Handy–Bessis bounds for the well x⁸ + 5x⁶ + 2x²

A particle on the whole line has H = ½p² + V, with V = x⁸ + 5x⁶ + 2x² and ħ = m = 1. Bound the lowest level, E₀.

Bounds, including derived ones, are rounded outwards (lower ones down, upper ones up). Widths come from the printed numbers.

The lowest state has no node, so μₜ = ∫xᵗψ dx are the moments of a positive measure. For a test function h, (H − E)h = R with
  R = −0.5h″ + (x⁸ + 5x⁶ + 2x² − E)h.
At E = E₀, ∫Rψ dx = 0. Taking h = xᵗ for even t gives
  μₜ₊₈ + 5μₜ₊₆ + 2μₜ₊₂ − Eμₜ − 0.5t(t − 1)μₜ₋₂ = 0
With μ₀ = 1, in terms of E, μ₂, μ₄ and μ₆,
  μ₈ = E − 2μ₂ − 5μ₆
  μ₁₀ = 1 − 5E + 10μ₂ + Eμ₂ − 2μ₄ + 25μ₆
  μ₁₂ = −5 + 25E − 44μ₂ − 5Eμ₂ + 10μ₄ + Eμ₄ − 127μ₆
  μ₁₄ = 25 − 127E + 224μ₂ + 25Eμ₂ − 35μ₄ − 5Eμ₄ + 645μ₆ + Eμ₆
  μ₁₆ = −127 + 645E + E² − 1140μ₂ − 129Eμ₂ + 179μ₄ + 25Eμ₄ − 3247μ₆ − 10Eμ₆

Their Hankel matrix must be positive. For instance,
  μ₄μ₈ − μ₆² = Eμ₄ − 2μ₂μ₄ − 5μ₄μ₆ − μ₆² ≥ 0
  μ₆μ₁₀ − μ₈² = −E² + 4Eμ₂ + μ₆ + 5Eμ₆ − 4μ₂² − 10μ₂μ₆ + Eμ₂μ₆ − 2μ₄μ₆ ≥ 0
Where that fails, some h has R > 0, which the integral above forbids at E₀. At E = 1.2,
  h = x⁴ − 2.7x² + 2.2
  h″ = 12x² − 5.4
  R = x¹² + 2.3x¹⁰ − 11.3x⁸ + 13x⁶ − 6.6x⁴ + 1.64x² + 0.06
R is positive, with minimum 0.060 at x = 0. As h > 0 too, the local energy E + R/h exceeds E, and E₀ > 1.2 (Barta).
At E = 1.42,
  h = x⁶ − 6.6x⁴ + 14.5x² − 10.26
  h″ = 30x⁴ − 79.2x² + 29
  R = x¹⁴ − 1.6x¹² − 18.5x¹⁰ + 64.24x⁸ − 65.92x⁶ + 23.372x⁴ − 1.51x² + 0.0692
R is positive, with minimum 0.042 at x ≈ ±0.195. Here h changes sign at x ≈ ±1.22. Kept only where h < 0, so that hR < 0, the test function is a trial state of energy below E, so E₀ < 1.42.
The table has the best bounds found as more moments are used, each with an exactly checked h. Diagonalization guides the search for E. The interval's width is relative to the first excitation energy, E₁ − E₀ ≈ 3.39.

moments up to | largest parity block | E₀ | width | seconds
x⁸ | 3 | ≥ −0.1 | — | 0.03
x¹⁰ | 3 | ≥ −0.1 | — | 0.02
x¹² | 4 | ≥ 1.23 | — | 0.03
x¹⁴ | 4 | [1.23, 1.408] | 0.053 | 0.03
x¹⁶ | 5 | [1.329, 1.389] | 0.018 | 0.02
x²⁰ | 6 | [1.359, 1.389] | 0.0088 | 0.03
x²⁴ | 7 | [1.3661, 1.3679] | 5.3×10⁻⁴ | 0.03
x²⁸ | 8 | [1.36691, 1.36716] | 7.4×10⁻⁵ | 0.04
x³² | 9 | [1.367072, 1.367122] | 1.5×10⁻⁵ | 0.08
x⁴⁰ | 11 | [1.36707735, 1.36707803] | 2.0×10⁻⁷ | 0.09

Any positive factor may multiply both the measure and the test function, which changes the recursion. With moments up to x¹⁴, and factors scaled to the diagonalized state's size:

factor | E₀ | width
exp(−0.7x²) | [1.333, 1.53] | 0.058
exp(−2x²) | [1.23, 1.393] | 0.048
exp(−4x²) | [1.344, 1.66] | 0.093
exp(−x⁴) | [1.03, 1.51] | 0.14
exp(−2x⁴) | ≤ 1.74 | —
exp(−6x⁴) | ≤ 2.2 | —

With the factor exp(−2x²),
  R = −0.5h″ + 4xh′ + (x⁸ + 5x⁶ − 6x² + 2 − E)h
  μₜ₊₈ + 5μₜ₊₆ − 6μₜ₊₂ + [2(2t + 1) − E]μₜ − 0.5t(t − 1)μₜ₋₂ = 0
At E = 1.34,
  h = x⁸ − 3.3x⁶ + 4x² + 6.18
  h′ = 8x⁷ − 19.8x⁵ + 8x
  h″ = 56x⁶ − 99x⁴ + 8
  R = x¹⁶ + 1.7x¹⁴ − 16.5x¹² − 2x¹⁰ + 78.64x⁸ − 78.478x⁶ + 25.5x⁴ − 2.44x² + 0.0788
R is positive, with minimum 0.0078 at x ≈ ±0.258. Also h > 0, so E₀ > 1.34.
At E = 1.4,
  h = x⁶ + 0.3x⁴ − 1.4x² − 2.3
  h′ = 6x⁵ + 1.2x³ − 2.8x
  h″ = 30x⁴ + 3.6x² − 2.8
  R = x¹⁴ + 5.3x¹² + 0.1x¹⁰ − 15.3x⁸ + 11.3x⁶ − 1.62x⁴ − 0.04x² + 0.02
R is positive, with minimum 0.0078 at x ≈ ±0.372. Here h changes sign at x ≈ ±1.25, so E₀ < 1.4.

moments up to | E₀ with this factor | width | seconds
x⁸ | ≥ −0.5 | — | 0.02
x¹⁰ | [1.22, 2.5] | 0.38 | 0.03
x¹² | [1.22, 1.53] | 0.091 | 0.03
x¹⁴ | [1.23, 1.393] | 0.048 | 0.03
x¹⁶ | [1.347, 1.393] | 0.014 | 0.04
x²⁰ | [1.3635, 1.3691] | 0.0017 | 0.04
x²⁴ | [1.36691, 1.3677] | 2.3×10⁻⁴ | 0.05
x²⁸ | [1.36699, 1.367092] | 3.0×10⁻⁵ | 0.07
x³² | [1.3670763, 1.367088] | 3.5×10⁻⁶ | 0.08
x⁴⁰ | [1.36707758, 1.36707775] | 5.0×10⁻⁸ | 0.1

E₀ is concave in the coefficient of x² in V, with slope ⟨x²⟩. The same method gives E₀ ≥ 1.2779602 at 1.4 and E₀ ≥ 1.4530653 at 2.6. The chords to E₀ ≤ 1.36707775 at 2 put ⟨x²⟩ in [0.1433, 0.1486], and diagonalization gives 0.1459.

Perturbation theory about the oscillator 8x², whose lowest state is exp(−2x²), multiplies that state by 1 + h₁ + h₂ + …, with
  h₁ = (7101x² − 2820x⁴ − 3008x⁶ − 384x⁸)/12288
  h₂ = (822531780x² + 1684991385x⁴ − 739323480x⁶ − 167322960x⁸ + 900420864x¹⁰ + 484520960x¹² + 86753280x¹⁴ + 5160960x¹⁶)/10569646080
Its partial sums, of the terms as rounded, compare with the best bounds on E₀ as follows.

order | energy term | sum | (sum − nearer bound)/(E₁ − E₀)
0 and 1 | 5825/4096 ≈ 1.4221 | 1.4221 | 0.016
2 | ≈ −0.0778 | 1.3443 | −0.0067
3 | ≈ 0.1550 | 1.4993 | 0.039
4 | ≈ −1.2827 | 0.2166 | −0.34
5 | ≈ 17.5828 | 17.7994 | 4.8
6 | ≈ −382.3211 | −364.5217 | −110

Let E* be the lowest level for odd states. With test functions x exp(−2x²) h,
  R = −0.5h″ + (4x − x⁻¹)h′ + (x⁸ + 5x⁶ − 6x² + 6 − E)h
  μₜ₊₈ + 5μₜ₊₆ − 6μₜ₊₂ + [2(2t + 3) − E]μₜ − 0.5t(t + 1)μₜ₋₂ = 0
  μ₈ = −6 + E + 6μ₂ − 5μ₆
  μ₁₀ = 33 − 5E − 44μ₂ + Eμ₂ + 6μ₄ + 25μ₆
  μ₁₂ = −165 + 25E + 230μ₂ − 5Eμ₂ − 52μ₄ + Eμ₄ − 119μ₆
At E = 4.73,
  h = x⁸ − 2.6x⁶ − 0.5x⁴ + 1.92x² + 4.9
  h′ = 8x⁷ − 15.6x⁵ − 2x³ + 3.84x
  h″ = 56x⁶ − 78x⁴ − 6x² + 3.84
  R = x¹⁶ + 2.4x¹⁴ − 13.5x¹² − 6.58x¹⁰ + 63.37x⁸ − 74.202x⁶ + 34.445x⁴ − 6.6016x² + 0.463
R is positive, with minimum 0.023 at x ≈ ±0.423. Also h > 0, so E* > 4.73.
At E = 5,
  h = x⁴ − 0.8x² − 1.6
  h′ = 4x³ − 1.6x
  h″ = 12x² − 1.6
  R = x¹² + 4.2x¹⁰ − 5.6x⁸ − 14x⁶ + 21.8x⁴ − 7.6x² + 0.8
R is positive, with minimum 0.022 at x ≈ ±0.480. Here h changes sign at x ≈ ±1.31, so E* < 5.
Moments up to x⁴⁰ put E* in [4.76005659, 4.76005709], and E* − E₀ in [3.39297884, 3.39297951].